An electron and a repulsive charge in a hard sphere with a field gradient and a magnetic field

In atomic units and without spin, H = ½(p + A)² + 1/r − (2z² − x² − y²), with A = ½(−y, x, 0), in the continuum ball r < 2, with ψ = 0 at its wall. Enclose E, the lowest level with L_z = −2 and odd parity in z. Levels are counted within that sector.

Bounds are rounded outwards (lower ones and floors down, upper ones up). Gaps come from the printed numbers.

Split off U = −(2z² − x² − y²) + 0.125(x² + y²), which is at least −8 in the ball. The rest, including ½L_z, separates, and local energies bound its first levels:
level | orbital | at least | with U = −8
1 | 4f | 5.858 | −2.142
2 | 6h | 10.634 | 2.634
3 | 5f | 13.490 | 5.490
4 | 8k | 16.644 | 8.644
5 | 7h | 20.843 | 12.843

Try f = r³(2 − r)Y(3, −2), where Y(ℓ, m) are normalized spherical harmonics with Condon–Shortley signs.
  (2z² − x² − y²)Y(3, −2) = r²[(2√11/11)Y(5, −2)], and ⟨r²⟩ = 30/13.
  (x² + y²)Y(3, −2) = r²[(2/3)Y(3, −2) − (2√11/33)Y(5, −2)], and ⟨r²⟩ = 30/13.
With ⟨½p²⟩ = 55/8 and ⟨1/r⟩ = 11/16, E ≤ 6.875 + 0.6875 − 1 + 5/26 ≤ 6.755, and the variance is 25.49. Temple's bound E ≥ ⟨H⟩ − variance/(ρ − ⟨H⟩) needs a floor ρ under level 2 but above ⟨H⟩, and 2.634 is too low.

To raise it, replace U by sU − 8(1 − s), so that every level rises with s. A floor ρ for one level then stays valid at larger s. There, each negative root of (H − ρ)v = μ(H − ρ)²v in a basis gives a floor ρ + 1/μ for one of the levels below (Lehmann). With 56 polynomials, and each s chosen beforehand from their Ritz values:
s | floor used | new floors, from level 1 | seconds, given the matrices
0.55 | 12.843 for level 5 | 2.232, 6.679, 9.957, 12.568 | 0.003
0.85 | 12.568 for level 4 | 4.508, 8.845, 12.379 | 0.003
1 | 12.379 for level 3 | 5.614, 9.921 | 0.003
With ρ = 9.921 as the floor for level 2, the single function f gives E ≥ 6.7548 − 25.49/3.166 ≥ −1.3. Four orthogonal functions, each normalized, do better:
function | row of H | row of H² | coefficient
r³(2 − r)Y(3, −2) | 6.7548, 2.7894, −1.5131, 0 | 71.115, 127.897, −31.341, −15.222 | 50
r³(2 − r)(r − 3/2)Y(3, −2) | 2.7894, 16.7708, −0.7874, −1.1927 | 127.897, 535.748, −36.183, −68.602 | −13
r⁵(2 − r)Y(5, −2) | −1.5131, −0.7874, 12.1152, 5.9674 | −31.341, −36.183, 257.788, 492.969 | 7
r⁵(2 − r)(r − 13/8)Y(5, −2) | 0, −1.1927, 5.9674, 27.9835 | −15.222, −68.602, 492.969, 1743.924 | −2
That mixture has ⟨H⟩ ≈ 15655.6532/2722 ≈ 5.7515, ⟨H²⟩ ≈ 91990.69/2722 ≈ 33.795 and variance 0.715, so 5.58 ≤ E ≤ 5.76.

Lehmann's lower bound is Temple's for the best mixture. Here it and Ritz's upper bound use polynomials in r, x, y and z that vanish at the wall, and Δ ≈ 4.31 is the distance to level 2.
degree | functions | Lehmann from 9.921 | Ritz | gap/Δ | seconds, given the matrices
4 | 1 | −1.3 | 6.8 | 1.9 | 0.003
5 | 2 | 5.55 | 6.04 | 0.11 | 0.004
6 | 4 | 5.56 | 5.77 | 0.049 | 0.004
7 | 6 | 5.613 | 5.640 | 0.0063 | 0.004
8 | 9 | 5.613 | 5.624 | 0.0026 | 0.004
10 | 16 | 5.61480 | 5.61505 | 5.8e-5 | 0.004
12 | 25 | 5.6148280 | 5.6148360 | 1.9e-6 | 0.005
14 | 36 | 5.61483365 | 5.61483382 | 3.9e-8 | 0.005
The first floor, 2.634, is below E itself.

The best function has ⟨2z² − x² − y²⟩ ≈ 0.837 (f has 0) and ⟨x² + y²⟩ ≈ 1.07 (f has 1.54), and its largest weights are 0.9085 on Y(3, −2), 0.0889 on Y(5, −2), 0.0025 on Y(7, −2), 3.0e-5 on Y(9, −2) and 1.9e-7 on Y(11, −2) (uncertified).

Scaling the applied fields:
factor | steps in s | level 2's floor before | after | lower | upper
0.1 | 1 | 10.734 | 11.464 | 6.75664 | 6.75665
0.3 | 1 | 8.934 | 11.123 | 6.54156 | 6.54157
0.7 | 2 | 5.334 | 10.434 | 6.05104 | 6.05105
1 | 3 | 2.634 | 9.921 | 5.61483 | 5.61484
1.3 | 4 | −0.066 | 9.417 | 5.10693 | 5.10694